# A lower bound that keeps the on-site repulsion, by freezing one spin at a time: one C–C π bond and one C–N π bond of oxazole

Oxazole (C₃H₃NO, SMILES c1cocn1, with its heavy atoms numbered from the left). Bond lengths in Å: C1–C2 1.36; C4–N 1.29. We keep 4 electrons in 4 atom-centred combinations of RHF/6-31G orbitals, and freeze the other 32. They are 1 = p(C1), 2 = p(C2), 3 = p(C4), 4 = p(N). Only the Coulomb integrals (pp|qq) are kept, and the mean field of the others is included in h.

H = Σ h_pq E_pq + ½ Σ (pq|rs) (E_pq E_rs − δ_qr E_ps), where E_pq = a†_p↑ a_q↑ + a†_p↓ a_q↓. It is defined by these rounded integrals, in millihartree, with h_pq = h_qp and (pq|rs) = (qp|rs) = (rs|pq). Any others are zero.
h11 = −1318, h22 = −1171, h33 = −1179, h44 = −1437, h12 = −151, h13 = −12, h14 = −147, h23 = 35, h24 = −1, h34 = −162
(11|11) = 614, (11|22) = 324, (11|33) = 231, (11|44) = 331, (22|22) = 606, (22|33) = 241, (22|44) = 224, (33|33) = 600, (33|44) = 343, (44|44) = 730

Proved bounds are rounded outwards, gaps and percentages come from the printed bounds, and a number after “at most” is rounded up. Means, estimates and other approximate numbers below are rounded one at a time, so a list of them can miss its exact total in the last digit, and one that shows as zero may just be small.

The aim is to bound the lowest energy E of 4 electrons from below, by an argument whose matrices have only one row for each orbital. Write n1 = E_11, T12 = E_12 + E_21 and so on, and |A|² = A†A.

## A trial state

For an upper bound use a Gutzwiller state ψ. Start from the determinant with these molecular orbitals, given as unnormalized combinations of orbitals 1 to 4:
two electrons in each of (6, −3, 18, 20) and (16, 20, −5, 3)
Expand it in occupations of the original orbitals, and multiply each term by g_p for every doubly occupied p, with g = (0.8, 0.5, 0.55, 0.75).
Summing exactly over its 36 determinants gives, for the occupations and the main hops,
⟨n1⟩ ≈ 1.02, ⟨n2⟩ ≈ 0.99, ⟨n3⟩ ≈ 0.88, ⟨n4⟩ ≈ 1.11, ⟨T12⟩ ≈ 1.64, ⟨T14⟩ ≈ 0.84, ⟨T34⟩ ≈ 1.64
The one-electron part of H has the mean −5801.33 and the repulsion 1921.13, both rounded up, so E ≤ −3880.2.

## Dropping the fluctuations

Measure the charges from round values near their means, δn = n − (1, 1, 0.9, 1.1), and let W = ½ Σ (pp|qq) δn_p δn_q, summed over all p and q. Then
H − W = −2993.52 − 115 n1 − 80.7 n2 − 89.7 n3 − 135.3 n4 − 151 T12 − 12 T13 − 147 T14 + 35 T23 − T24 − 162 T34
Call the matrix of this one-electron operator F. Its eigenvalues, rounded down and checked exactly, are −359.9, −213.7, 35.9 and 116.9. The Coulomb matrix (pp|qq) is positive definite, so dropping W and filling the lowest levels gives Onsager's bound, E ≥ −2993.52 − 2·359.9 − 2·213.7 = −4140.72.

That is about 260.5 below the upper bound, and ⟨W⟩ in ψ accounts for 204.0 of it, because hopping keeps the charges fluctuating:
⟨δn1²⟩ ≈ 0.34, ⟨δn2²⟩ ≈ 0.30, ⟨δn3²⟩ ≈ 0.31, ⟨δn4²⟩ ≈ 0.34

## How much on-site repulsion can be kept

The next argument can handle on-site terms ½ u_p δn_p², so take as much of them out of W as leaves the rest a sum of squares. Then Σ u_p c_p² can't exceed Σ (pp|qq) c_p c_q for any charges c that add up to zero. The tightest limits from moving one charge between two orbitals, along with the tightest for each orbital, are
u1 + u2 ≤ 572, u1 + u4 ≤ 682, u3 + u4 ≤ 644
W is smallest on a pattern of charges near c = (1, −1, 1, −1), which gives the limit u1 + u2 + u3 + u4 ≤ 982.
Each unit of u_p gains about ½ ⟨δn_p²⟩, and the estimates here use unrounded values. Equal values can go up to about 242, for an estimated gain of 154. By this estimate, it is better to spend where the fluctuation is largest for its coefficient in these limits. Within the limits from every possible c, we maximize a weighted sum of the √(u_p + ū), where ū is the limit for equal values. We try weighting by the fluctuations, and then by how fast each u_p raises the next argument's bound, and keep the u with the higher bound. Tuning numerically gives
u = (204, 252, 240, 280), with an estimated gain of 156.
The δn add up to zero, so eliminate δn4 from W′ = W − ½ Σ u_p δn_p² and complete the square in each of the others in turn. The weights are about 99, 57 and 2.5, all positive, so W′ ≥ 0, and dropping it leaves a Hubbard model.

## Freezing one spin at a time

Let z_p = n_p − 1 and s_pσ = 2 a†_pσ a_pσ − 1, which is ±1. Then ½ u_p z_p² = Δ_p (1 + s_p↑ s_p↓), with Δ = u/4. Following Langer and Mattis, give half of this interaction to each spin. The up electrons then move in a potential ±Δ_p that the down electrons set:
K↑ = Σ M_pq (a†_p↑ a_q↑ − ½ δ_pq), with M_pq = f_pq + δ_pq Δ_p s_p↓,
and likewise for K↓. Off the diagonal, f = F. On it, f_pp = F_pp − u_p z̄_p − μ − v_p, where z̄ = z − δn is roughly the mean of z, and μ is a chemical potential, which is tuned, and usually puts zero between the filled and empty eigenvalues of f, or near a half-filled one. The terms v_p z_p are held back to cancel ones that the squares will produce, so v is adjusted to match those, both before and after the squares are rounded. Take
Δ = (51, 63, 60, 70)
z̄ = (0, 0, −0.1, 0.1)
μ = −94
v = (−2, 3.3, 12.3, −9.3)
Then f has the diagonal (−19, 10, 16, −60). The constant gains tr F + Σ Δ + ½ Σ u z̄² + μ Σ z, and becomes −2993.52 − 420.7 + 244 + 2.6 = −3167.62. So
H ≥ K↑ + K↓ − 3167.62 − 2 z1 + 3.3 z2 + 12.3 z3 − 9.3 z4

For two vectors χ and φ, let C = Σ χ_p a_p↑ and B = Σ (Mφ)_p a_p↑. The s_p↓ commute with every a_q↑, so B†B + BB† is just |Mφ|², and the terms with six fermion operators cancel between these two squares:
|wC + B|² + |wC† − B†|² = w² |χ|² + |Mφ|² + w ([C†, B] + [B†, C])
If the χ and φ run over dual bases, the commutators add up to 4K↑. Since s² = 1, |Mφ|² = φ·Qφ + 2 Σ Δ_p φ_p (fφ)_p s_p↓, where Q = f² + Δ². So, dividing by 4w and adding the two spins,
K↑ + K↓ ≥ −Σ (w |χ|² + φ·Qφ/w)/2 − Σ r_p z_p, with r_p = Δ_p Σ φ_p (fφ)_p/w,
where the unlabelled sums run over the basis, and each member has its own w > 0. Call the first sum the cost. The lower triangle of Q, rounded, is
1: 47516
2: 1086, 28096
3: 18565, 2884, 31469
4: 13708, 16577, 8857, 56354

## Choosing the basis

The simplest choice makes χ = φ each orbital in turn, with w = √Q_pp. The cost is then about 218 + 168 + 177 + 237 = 800, which would give about −3968 if the terms in z still cancelled. That wastes the off-diagonal part of Q. Replacing the basis vector φ⁽ᵏ⁾ by φ⁽ᵏ⁾ − x φ⁽ʲ⁾, and χ⁽ʲ⁾ by χ⁽ʲ⁾ + x χ⁽ᵏ⁾, keeps the bases dual. To second order it is best at x = Q_jk/(w_j (w_j + w_k)), where it gains Q_jk²/(2 w_j w_k (w_j + w_k)). These are the pairs with a Q_jk that is not rounded to zero, or the twelve largest if there are more, worked out from the unrounded Q.

| j, k | x | estimated gain |
| --- | --- | --- |
| 1, 2 | 0.01 | 0.0 |
| 1, 3 | 0.22 | 11.3 |
| 1, 4 | 0.14 | 4.0 |
| 2, 3 | 0.05 | 0.4 |
| 2, 4 | 0.24 | 8.5 |
| 3, 4 | 0.12 | 2.2 |

No basis can bring the cost below the trace of √Q, which is about 774. That is reached when Σ w χχᵀ = √Q, so take the χ from completing squares in √Q, which to first order gives the x above. We choose the basis before the last adjustment of v, and so with a Q slightly different from the one shown. The dual vectors φ form a triangular matrix. Round it to one decimal, move entries below its diagonal by 0.1 where that lowers the cost, and drop those that gain almost nothing. The χ are then the exact duals of the φ, and are shown rounded. Each w is near √(φ·Qφ/|χ|²), and each cost (w |χ|² + φ·Qφ/w)/2 is rounded up.

| φ | χ | φ·Qφ | w | cost |
| --- | --- | --- | --- | --- |
| (1, 0, 0, 0) | (1, 0, 0.2, 0.12) | 47516 | 212 | 223.9 |
| (0, 1, 0, 0) | (0, 1, 0, 0.3) | 28096 | 161 | 175 |
| (−0.2, 0, 1, 0) | (0, 0, 1, 0.1) | 25944 | 160 | 161.9 |
| (−0.1, −0.3, −0.1, 1) | (0, 0, 0, 1) | 45823 | 214 | 214.1 |

They give r ≈ (−1.7, 3.2, 11.7, −9.4). Since |z_p| ≤ 1, what is left of Σ (v_p − r_p) z_p is at least −1.1. Hence
E ≥ −3167.62 − 223.9 − 175 − 161.9 − 214.1 − 1.1 = −3943.62
which closes 76% of the gap between Onsager's bound and the upper bound.

## Where the slack is

The lower bound is at most 63.5 below the upper bound. Evaluating each nonnegative part in ψ shows where that slack lies.

| part | slack |
| --- | --- |
| W′, the repulsion that was dropped | 48.1 |
| the squares of the first row | 6.2 |
| the squares of the second row | 1.2 |
| the squares of the third row | 1.5 |
| the squares of the fourth row | 5.1 |
| rounding, and the leftover terms in z | 1.2 |
| rounding of the total and of the rows above | 0.2 |

## Result

So, rounding outwards, −3943.7 ≤ E ≤ −3880.2 is proved for this Hamiltonian. The window is 63.5 millihartree wide. Diagonalizing in floating point gives E ≈ −3883.1, which isn't part of the proof.

# The same method for 6 electrons in 5 orbitals of Zn(CN)H₂⁻

Zn(CN)H₂⁻, trigonal planar at the metal. It lies in the yz plane. Bond lengths in Å: Zn–C 1.90; Zn–H5 1.58. We keep 6 electrons in 5 atom-centred combinations of RHF/def2-SVP orbitals, and freeze the other 40. They are 1 = dxy(Zn), 2 = sp(Zn→C), 3 = sp(C→Zn), 4 = sp(Zn→H5), 5 = s(H5). Only the Coulomb integrals (pp|qq) and the larger exchange integrals (pq|pq) are kept, and the mean field of the others is included in h.

H = Σ h_pq E_pq + ½ Σ (pq|rs) (E_pq E_rs − δ_qr E_ps), where E_pq = a†_p↑ a_q↑ + a†_p↓ a_q↓. It is defined by these rounded integrals, in units of 10 millihartree, with h_pq = h_qp and (pq|rs) = (qp|rs) = (rs|pq). Any others are zero.
h11 = −312, h22 = −154, h33 = −201, h44 = −153, h55 = −171, h23 = −32, h24 = −7, h34 = −2, h35 = −2, h45 = −30
(11|11) = 114, (11|22) = 40, (11|33) = 33, (11|44) = 40, (11|55) = 32, (22|22) = 34, (22|33) = 36, (22|44) = 29, (22|55) = 24, (33|33) = 79, (33|44) = 25, (33|55) = 20, (44|44) = 36, (44|55) = 37, (55|55) = 82
(24|24) = 3

The aim is to bound the lowest energy E of 6 electrons from below, by an argument whose matrices have only one row for each orbital.

## A trial state

For an upper bound use a Gutzwiller state ψ. Start from the determinant with these molecular orbitals, given as unnormalized combinations of orbitals 1 to 5:
two electrons in each of (1, 0, 0, 0, 0), (0, 24, 50, 1, −1) and (0, 1, 0, 16, 25)
Expand it in occupations of the original orbitals, and multiply each term by g_p for every doubly occupied p, with g = (0.7, 1, 0.75, 1, 0.7).
Summing exactly over its 36 determinants gives, for the occupations and the main hops,
⟨n1⟩ ≈ 2.00, ⟨n2⟩ ≈ 0.53, ⟨n3⟩ ≈ 1.47, ⟨n4⟩ ≈ 0.78, ⟨n5⟩ ≈ 1.22, ⟨T23⟩ ≈ 1.75, ⟨T24⟩ ≈ 0.12, ⟨T45⟩ ≈ 1.92
The one-electron part of H has the mean −1443.23 and the repulsion 595.54, both rounded up, so E ≤ −847.69.

## Dropping the fluctuations

Measure the charges from round values near their means, δn = n − (2, 0.5, 1.5, 0.8, 1.2), and let W = ½ Σ (pp|qq) δn_p δn_q, summed over all p and q. Each exchange integral contributes ½ (pq|pq)(T_pq² − n_p − n_q) to H. Centre its square in the same way, and let
X = 1.5(T24 − 0.1)²
Then
H − W − X = −826.02 − 1.1 n1 + 30.5 n2 + 6 n3 + 32.7 n4 + 22 n5 − 32 T23 − 6.7 T24 − 2 T34 − 2 T35 − 30 T45
Its eigenvalues, rounded down and checked exactly, are −17.71, −1.64, −1.1, 50.37 and 60.16. The Coulomb matrix (pp|qq) is positive definite, so dropping W and X and filling the lowest levels gives Onsager's bound, E ≥ −826.02 − 2·17.71 − 2·1.64 − 2·1.1 = −866.92.

That is about 19.23 below the upper bound, and ⟨W⟩ in ψ accounts for 15.95 of it, because hopping keeps the charges fluctuating:
⟨δn1²⟩ ≈ 0.00, ⟨δn2²⟩ ≈ 0.35, ⟨δn3²⟩ ≈ 0.35, ⟨δn4²⟩ ≈ 0.40, ⟨δn5²⟩ ≈ 0.40

## How much on-site repulsion can be kept

The next argument can handle on-site terms ½ u_p δn_p², so take as much of them out of W as leaves the rest a sum of squares. Then Σ u_p c_p² can't exceed Σ (pp|qq) c_p c_q for any charges c that add up to zero. The tightest limits from moving one charge between two orbitals, along with the tightest for each orbital, are
u1 + u2 ≤ 68, u2 + u3 ≤ 41, u2 + u4 ≤ 12, u3 + u4 ≤ 65, u4 + u5 ≤ 44
W is smallest on a pattern of charges near c = (0, 4, −1, −4, 1), which gives the limit 16 u2 + u3 + 16 u4 + u5 ≤ 121.
Equal values can go up to about 3.5, for an estimated gain of 2.6. Tuning numerically gives
u = (0, 0, 34, 0, 38), with an estimated gain of 13.5.
With these values, the rest of W is smallest on a pattern of charges near c = (0, −2, 1, 2, −1), which gives the limit 4 u2 + u3 + 4 u4 + u5 ≤ 73.
The δn add up to zero, so eliminate δn5 from W′ = W − ½ Σ u_p δn_p² and complete the square in each of the others in turn. The weights are about 47, 11, 2.4 and 0.10, all positive, so W′ ≥ 0, and dropping it leaves a Hubbard model.

## Freezing one spin at a time

Take
Δ = (0, 0, 8.5, 0, 9.5)
z̄ = (1, −0.5, 0.5, −0.2, 0.2)
μ = 26
v = (0, 0, −4.2, 0, −2.7)
Then f has the diagonal (−27.1, 4.5, −32.8, 6.7, −8.9). The constant gains tr F + Σ Δ + ½ Σ u z̄² + μ Σ z, and becomes −826.02 + 90.1 + 18 + 5.01 + 26 = −686.91. So
H ≥ K↑ + K↓ − 686.91 − 4.2 z3 − 2.7 z5

The lower triangle of Q, rounded, is
1: 734
2: 0, 1089
3: 0, 919, 2180
4: 0, −11, 327, 994
5: 0, 265, 143, 70, 1073

## Choosing the basis

The simplest choice makes χ = φ each orbital in turn, with w = √Q_pp. The cost is then about 27.1 + 33.0 + 46.7 + 31.5 + 32.8 = 171.1, which would give about −858.0 if the terms in z still cancelled. That wastes the off-diagonal part of Q. These are the pairs with a Q_jk that is not rounded to zero, or the twelve largest if there are more, worked out from the unrounded Q.

| j, k | x | estimated gain |
| --- | --- | --- |
| 2, 3 | 0.35 | 3.44 |
| 2, 4 | −0.01 | 0.00 |
| 2, 5 | 0.12 | 0.49 |
| 3, 4 | 0.09 | 0.46 |
| 3, 5 | 0.04 | 0.08 |
| 4, 5 | 0.03 | 0.04 |

No basis can bring the cost below the trace of √Q, which is about 165.9. That is reached when Σ w χχᵀ = √Q, so take the χ from completing squares in √Q, which to first order gives the x above.

| φ | χ | φ·Qφ | w | cost |
| --- | --- | --- | --- | --- |
| (1, 0, 0, 0, 0) | (1, 0, 0, 0, 0) | 734.41 | 27 | 27.11 |
| (0, 1, 0, 0, 0) | (0, 1, 0.4, −0.06, 0.1) | 1089 | 30 | 35.76 |
| (0, −0.4, 1, 0, 0) | (0, 0, 1, 0.1, 0) | 1619 | 40 | 40.44 |
| (0, 0.1, −0.1, 1, 0) | (0, 0, 0, 1, 0) | 941 | 31 | 30.68 |
| (0, −0.1, 0, 0, 1) | (0, 0, 0, 0, 1) | 1031.4 | 32 | 32.12 |

They give r ≈ (0.000, 0.000, −4.197, 0.000, −2.642). Since |z_p| ≤ 1, what is left of Σ (v_p − r_p) z_p is at least −0.07. Hence
E ≥ −686.91 − 27.11 − 35.76 − 40.44 − 30.68 − 32.12 − 0.07 = −853.09
which closes 72% of the gap between Onsager's bound and the upper bound.

## Where the slack is

The lower bound is at most 5.40 below the upper bound.

| part | slack |
| --- | --- |
| W′, the repulsion that was dropped | 2.46 |
| X, the exchange squares | 1.34 |
| the squares of the first row | 0.00 |
| the squares of the second row | 0.27 |
| the squares of the third row | 0.39 |
| the squares of the fourth row | 0.52 |
| the squares of the fifth row | 0.33 |
| rounding, and the leftover terms in z | 0.08 |
| rounding of the total and of the rows above | 0.01 |

## Result

So −853.09 ≤ E ≤ −847.69 is proved for this Hamiltonian. The window is 5.40 wide (about 54 millihartree). Diagonalizing in floating point gives E ≈ −847.73, which isn't part of the proof.

# The same method for 4 electrons in 5 orbitals of borirene with its B–H4 bond stretched to 1.35 Å

Borirene (C₂H₃B, SMILES B1C=C1, with its heavy atoms numbered from the left), with its B–H4 bond stretched from 1.15 to 1.35 Å. Bond lengths in Å: B–C2, B–C3 1.48. We keep 4 electrons in 5 atom-centred combinations of RHF/cc-pVDZ orbitals, and freeze the other 16. They are 1 = p(B), 2 = p(C2), 3 = p(C3), 4 = sp(B→H4), 5 = s(H4). Only the Coulomb integrals (pp|qq) and the larger exchange integrals (pq|pq) are kept, and the mean field of the others is included in h.

H = Σ h_pq E_pq + ½ Σ (pq|rs) (E_pq E_rs − δ_qr E_ps), where E_pq = a†_p↑ a_q↑ + a†_p↓ a_q↓. It is defined by these rounded integrals, in units of 10 millihartree, with h_pq = h_qp and (pq|rs) = (qp|rs) = (rs|pq). Any others are zero.
h11 = −126, h22 = −111, h33 = −111, h44 = −137, h55 = −125, h12 = −10, h13 = −10, h23 = −14, h45 = −32
(11|11) = 51, (11|22) = 30, (11|33) = 30, (11|44) = 50, (11|55) = 32, (22|22) = 63, (22|33) = 33, (22|44) = 26, (22|55) = 19, (33|33) = 63, (33|44) = 26, (33|55) = 19, (44|44) = 65, (44|55) = 44, (55|55) = 79
(14|14) = 6

The aim is to bound the lowest energy E of 4 electrons from below, by an argument whose matrices have only one row for each orbital.

## A trial state

For an upper bound use a Gutzwiller state ψ. Start from the determinant with these molecular orbitals, given as unnormalized combinations of orbitals 1 to 5:
two electrons in each of (3, 5, 5, 0, 0) and (0, 0, 0, 1, 1)
Expand it in occupations of the original orbitals, and multiply each term by g_p for every doubly occupied p, with g = (0.8, 0.7, 0.7, 0.8, 0.8).
Summing exactly over its 36 determinants gives, for the occupations and the main hops,
⟨n1⟩ ≈ 0.36, ⟨n2⟩ ≈ 0.82, ⟨n3⟩ ≈ 0.82, ⟨n4⟩ ≈ 1.00, ⟨n5⟩ ≈ 1.00, ⟨T12⟩ ≈ 1.06, ⟨T13⟩ ≈ 1.06, ⟨T14⟩ ≈ 0.00, ⟨T23⟩ ≈ 1.56, ⟨T45⟩ ≈ 1.95
The one-electron part of H has the mean −594.867 and the repulsion 195.954, both rounded up, so E ≤ −398.91.

## Dropping the fluctuations

Measure the charges from round values near their means, δn = n − (0.4, 0.8, 0.8, 1, 1), and let W = ½ Σ (pp|qq) δn_p δn_q, summed over all p and q. Each exchange integral contributes ½ (pq|pq)(T_pq² − n_p − n_q) to H. Centre its square in the same way, and let
X = 3 T14²
Then
H − W − X = −305.52 − 4.1 n1 − 8.7 n2 − 8.7 n3 − 1.9 n4 + 1.7 n5 − 10 T12 − 10 T13 − 14 T23 − 32 T45
Its eigenvalues, rounded down and checked exactly, are −32.16, −30.33, 3.52, 5.3 and 31.95. The Coulomb matrix (pp|qq) is positive definite, so dropping W and X and filling the lowest levels gives Onsager's bound, E ≥ −305.52 − 2·32.16 − 2·30.33 = −430.5.

That is about 31.59 below the upper bound, and ⟨W⟩ in ψ accounts for 25.08 of it, because hopping keeps the charges fluctuating:
⟨δn1²⟩ ≈ 0.27, ⟨δn2²⟩ ≈ 0.36, ⟨δn3²⟩ ≈ 0.36, ⟨δn4²⟩ ≈ 0.39, ⟨δn5²⟩ ≈ 0.39

## How much on-site repulsion can be kept

The next argument can handle on-site terms ½ u_p δn_p², so take as much of them out of W as leaves the rest a sum of squares. Then Σ u_p c_p² can't exceed Σ (pp|qq) c_p c_q for any charges c that add up to zero. The tightest limits from moving one charge between two orbitals, along with the tightest for each orbital, are
u1 + u2 ≤ 54, u1 + u3 ≤ 54, u1 + u4 ≤ 16, u4 + u5 ≤ 56
W is smallest on a pattern of charges near c = (6, −1, −1, −5, 1), which gives the limit 36 u1 + u2 + u3 + 25 u4 + u5 ≤ 400.
Equal values can go up to about 6.1, for an estimated gain of 5.4. Tuning numerically gives
u = (3, 29, 29, 3, 44), with an estimated gain of 20.1.
With these values, the rest of W is smallest on a pattern of charges near c = (−2, 0, 1, 2, −1), which gives the limit 4 u1 + u3 + 4 u4 + u5 ≤ 104.
The δn add up to zero, so eliminate δn5 from W′ = W − ½ Σ u_p δn_p² and complete the square in each of the others in turn. The weights are about 9.5, 10, 0.98 and 0.52, all positive, so W′ ≥ 0, and dropping it leaves a Hubbard model.

## Freezing one spin at a time

Take
Δ = (0.75, 7.25, 7.25, 0.75, 11)
z̄ = (−0.6, −0.2, −0.2, 0, 0)
μ = −11
v = (0.4, 1.8, 1.9, 0, 0.8)
Then f has the diagonal (8.3, 6.3, 6.2, 9.1, 11.9). The constant gains tr F + Σ Δ + ½ Σ u z̄² + μ Σ z, and becomes −305.52 − 21.7 + 27 + 1.7 + 11 = −287.52. So
H ≥ K↑ + K↓ − 287.52 + 0.4 z1 + 1.8 z2 + 1.9 z3 + 0.8 z5

The lower triangle of Q, rounded, is
1: 269
2: −6, 388
3: −5, −75, 387
4: 0, 0, 0, 1107
5: 0, 0, 0, −672, 1287

## Choosing the basis

The simplest choice makes χ = φ each orbital in turn, with w = √Q_pp. The cost is then about 16.4 + 19.7 + 19.7 + 33.3 + 35.9 = 125.0, which would give about −412.5 if the terms in z still cancelled. That wastes the off-diagonal part of Q. These are the pairs with a Q_jk that is not rounded to zero, or the twelve largest if there are more, worked out from the unrounded Q.

| j, k | x | estimated gain |
| --- | --- | --- |
| 1, 2 | −0.01 | 0.00 |
| 1, 3 | −0.01 | 0.00 |
| 2, 3 | −0.10 | 0.18 |
| 4, 5 | −0.29 | 2.74 |

No basis can bring the cost below the trace of √Q, which is about 121.7. That is reached when Σ w χχᵀ = √Q, so take the χ from completing squares in √Q, which to first order gives the x above.

| φ | χ | φ·Qφ | w | cost |
| --- | --- | --- | --- | --- |
| (1, 0, 0, 0, 0) | (1, 0, 0, 0, 0) | 269.5 | 16 | 16.43 |
| (0, 1, 0, 0, 0) | (0, 1, −0.1, 0, 0) | 388.3 | 20 | 19.81 |
| (0, 0.1, 1, 0, 0) | (0, 0, 1, 0, 0) | 376 | 19 | 19.4 |
| (0, 0, 0, 1, 0) | (0, 0, 0, 1, −0.3) | 1107.4 | 32 | 34.75 |
| (0, 0, 0, 0.3, 1) | (0, 0, 0, 0, 1) | 983 | 31 | 31.36 |

They give r ≈ (0.39, 1.77, 1.83, 0.00, 0.82). Since |z_p| ≤ 1, what is left of Σ (v_p − r_p) z_p is at least −0.13. Hence
E ≥ −287.52 − 16.43 − 19.81 − 19.4 − 34.75 − 31.36 − 0.13 = −409.4
which closes 67% of the gap between Onsager's bound and the upper bound.

## Where the slack is

The lower bound is at most 10.49 below the upper bound.

| part | slack |
| --- | --- |
| W′, the repulsion that was dropped | 4.94 |
| X, the exchange squares | 3.00 |
| the squares of the first row | 0.50 |
| the squares of the second row | 0.43 |
| the squares of the third row | 0.40 |
| the squares of the fourth row | 0.70 |
| the squares of the fifth row | 0.39 |
| rounding, and the leftover terms in z | 0.14 |
| rounding of the total and of the rows above | −0.01 |

## Result

So −409.40 ≤ E ≤ −398.91 is proved for this Hamiltonian. The window is 10.49 wide (about 105 millihartree). Diagonalizing in floating point gives E ≈ −399.14, which isn't part of the proof.

# The same method for 4 electrons in 5 orbitals of borirene with its B–H4 bond stretched to 2.95 Å

Borirene (C₂H₃B, SMILES B1C=C1, with its heavy atoms numbered from the left), with its B–H4 bond stretched from 1.15 to 2.95 Å. Bond lengths in Å: B–C2, B–C3 1.48; C2–C3 1.35. We keep 4 electrons in 5 atom-centred combinations of RHF/cc-pVDZ orbitals, and freeze the other 16. They are 1 = p(B), 2 = p(C2), 3 = p(C3), 4 = sp(B→H4), 5 = s(H4). Only the Coulomb integrals (pp|qq) and the larger exchange integrals (pq|pq) are kept, and the mean field of the others is included in h.

H = Σ h_pq E_pq + ½ Σ (pq|rs) (E_pq E_rs − δ_qr E_ps), where E_pq = a†_p↑ a_q↑ + a†_p↓ a_q↓. It is defined by these rounded integrals, in units of 10 millihartree, with h_pq = h_qp and (pq|rs) = (qp|rs) = (rs|pq). Any others are zero.
h11 = −107, h22 = −106, h33 = −106, h44 = −116, h55 = −98, h12 = −10, h13 = −10, h23 = −14, h45 = −5
(11|11) = 51, (11|22) = 30, (11|33) = 30, (11|44) = 44, (11|55) = 18, (22|22) = 63, (22|33) = 33, (22|44) = 25, (22|55) = 13, (33|33) = 63, (33|44) = 25, (33|55) = 13, (44|44) = 52, (44|55) = 23, (55|55) = 59
(14|14) = 5

The aim is to bound the lowest energy E of 4 electrons from below, by an argument whose matrices have only one row for each orbital.

## A trial state

For an upper bound use a Gutzwiller state ψ. Start from the determinant with these molecular orbitals, given as unnormalized combinations of orbitals 1 to 5:
two electrons in each of (3, 5, 5, 0, 0) and (0, 0, 0, 4, 5)
Expand it in occupations of the original orbitals, and multiply each term by g_p for every doubly occupied p, with g = (0.8, 0.7, 0.7, 0.3, 0.3).
Summing exactly over its 36 determinants gives, for the occupations and the main hops,
⟨n1⟩ ≈ 0.36, ⟨n2⟩ ≈ 0.82, ⟨n3⟩ ≈ 0.82, ⟨n4⟩ ≈ 0.96, ⟨n5⟩ ≈ 1.04, ⟨T12⟩ ≈ 1.06, ⟨T13⟩ ≈ 1.06, ⟨T14⟩ ≈ 0.00, ⟨T23⟩ ≈ 1.56, ⟨T45⟩ ≈ 1.12
The one-electron part of H has the mean −474.351 and the repulsion 147.571, both rounded up, so E ≤ −326.78.

## Dropping the fluctuations

Measure the charges from round values near their means, δn = n − (0.4, 0.8, 0.8, 1, 1), and let W = ½ Σ (pp|qq) δn_p δn_q, summed over all p and q. Each exchange integral contributes ½ (pq|pq)(T_pq² − n_p − n_q) to H. Centre its square in the same way, and let
X = 2.5 T14²
Then
H − W − X = −248.82 − 4.6 n1 − 10.7 n2 − 10.7 n3 − 11.9 n4 − 17.5 n5 − 10 T12 − 10 T13 − 14 T23 − 5 T45
Its eigenvalues, rounded down and checked exactly, are −32, −20.44, −8.97, 2.69 and 3.3. The Coulomb matrix (pp|qq) is positive definite, so dropping W and X and filling the lowest levels gives Onsager's bound, E ≥ −248.82 − 2·32 − 2·20.44 = −353.7.

That is about 26.92 below the upper bound, and ⟨W⟩ in ψ accounts for 17.11 of it, because hopping keeps the charges fluctuating:
⟨δn1²⟩ ≈ 0.27, ⟨δn2²⟩ ≈ 0.36, ⟨δn3²⟩ ≈ 0.36, ⟨δn4²⟩ ≈ 0.09, ⟨δn5²⟩ ≈ 0.09

## How much on-site repulsion can be kept

The next argument can handle on-site terms ½ u_p δn_p², so take as much of them out of W as leaves the rest a sum of squares. Then Σ u_p c_p² can't exceed Σ (pp|qq) c_p c_q for any charges c that add up to zero. The tightest limits from moving one charge between two orbitals, along with the tightest for each orbital, are
u1 + u2 ≤ 54, u1 + u3 ≤ 54, u1 + u4 ≤ 15, u2 + u3 ≤ 60, u4 + u5 ≤ 65
Equal values can go up to about 6.7, for an estimated gain of 4.0. Tuning numerically gives
u = (8, 29, 29, 0, 48), with an estimated gain of 13.8.
With these values, the rest of W is smallest on a pattern of charges near c = (2, −1, 0, −2, 1), which gives the limit 4 u1 + u2 + 4 u4 + u5 ≤ 116.
The δn add up to zero, so eliminate δn5 from W′ = W − ½ Σ u_p δn_p² and complete the square in each of the others in turn. The weights are about 9.0, 6.7, 0.96 and 0.72, all positive, so W′ ≥ 0, and dropping it leaves a Hubbard model.

## Freezing one spin at a time

Take
Δ = (2, 7.25, 7.25, 0, 12)
z̄ = (−0.6, −0.2, −0.2, 0, 0)
μ = −12
v = (1.2, 1.6, 1.6, 0, −2.2)
Then f has the diagonal (11, 5.5, 5.5, 0.1, −3.3). The constant gains tr F + Σ Δ + ½ Σ u z̄² + μ Σ z, and becomes −248.82 − 55.4 + 28.5 + 2.6 + 12 = −261.12. So
H ≥ K↑ + K↓ − 261.12 + 1.2 z1 + 1.6 z2 + 1.6 z3 − 2.2 z5

The lower triangle of Q, rounded, is
1: 325
2: −25, 379
3: −25, −54, 379
4: 0, 0, 0, 25
5: 0, 0, 0, 16, 180

## Choosing the basis

The simplest choice makes χ = φ each orbital in turn, with w = √Q_pp. The cost is then about 18.0 + 19.5 + 19.5 + 5.0 + 13.4 = 75.4, which would give about −336.5 if the terms in z still cancelled. That wastes the off-diagonal part of Q. These are the pairs with a Q_jk that is not rounded to zero, or the twelve largest if there are more, worked out from the unrounded Q.

| j, k | x | estimated gain |
| --- | --- | --- |
| 1, 2 | −0.04 | 0.02 |
| 1, 3 | −0.04 | 0.02 |
| 2, 3 | −0.07 | 0.10 |
| 4, 5 | 0.17 | 0.10 |

No basis can bring the cost below the trace of √Q, which is about 75.1. That is reached when Σ w χχᵀ = √Q, so take the χ from completing squares in √Q, which to first order gives the x above.

| φ | χ | φ·Qφ | w | cost |
| --- | --- | --- | --- | --- |
| (1, 0, 0, 0, 0) | (1, 0, 0, 0, 0) | 325 | 18 | 18.03 |
| (0, 1, 0, 0, 0) | (0, 1, −0.1, 0, 0) | 379 | 19 | 19.57 |
| (0, 0.1, 1, 0, 0) | (0, 0, 1, 0, 0) | 372 | 19 | 19.29 |
| (0, 0, 0, 1, 0) | (0, 0, 0, 1, 0.2) | 25.01 | 4.9 | 5.11 |
| (0, 0, 0, −0.2, 1) | (0, 0, 0, 0, 1) | 174.5 | 13 | 13.22 |

They give r ≈ (1.22, 1.59, 1.56, 0.00, −2.12). Since |z_p| ≤ 1, what is left of Σ (v_p − r_p) z_p is at least −0.15. Hence
E ≥ −261.12 − 18.03 − 19.57 − 19.29 − 5.11 − 13.22 − 0.15 = −336.49
which closes 64% of the gap between Onsager's bound and the upper bound.

## Where the slack is

The lower bound is at most 9.71 below the upper bound.

| part | slack |
| --- | --- |
| W′, the repulsion that was dropped | 3.30 |
| X, the exchange squares | 2.44 |
| the squares of the first row | 0.29 |
| the squares of the second row | 0.42 |
| the squares of the third row | 0.40 |
| the squares of the fourth row | 2.27 |
| the squares of the fifth row | 0.40 |
| rounding, and the leftover terms in z | 0.19 |

## Result

So −336.49 ≤ E ≤ −326.78 is proved for this Hamiltonian. The window is 9.71 wide (about 97 millihartree). Diagonalizing in floating point gives E ≈ −327.01, which isn't part of the proof.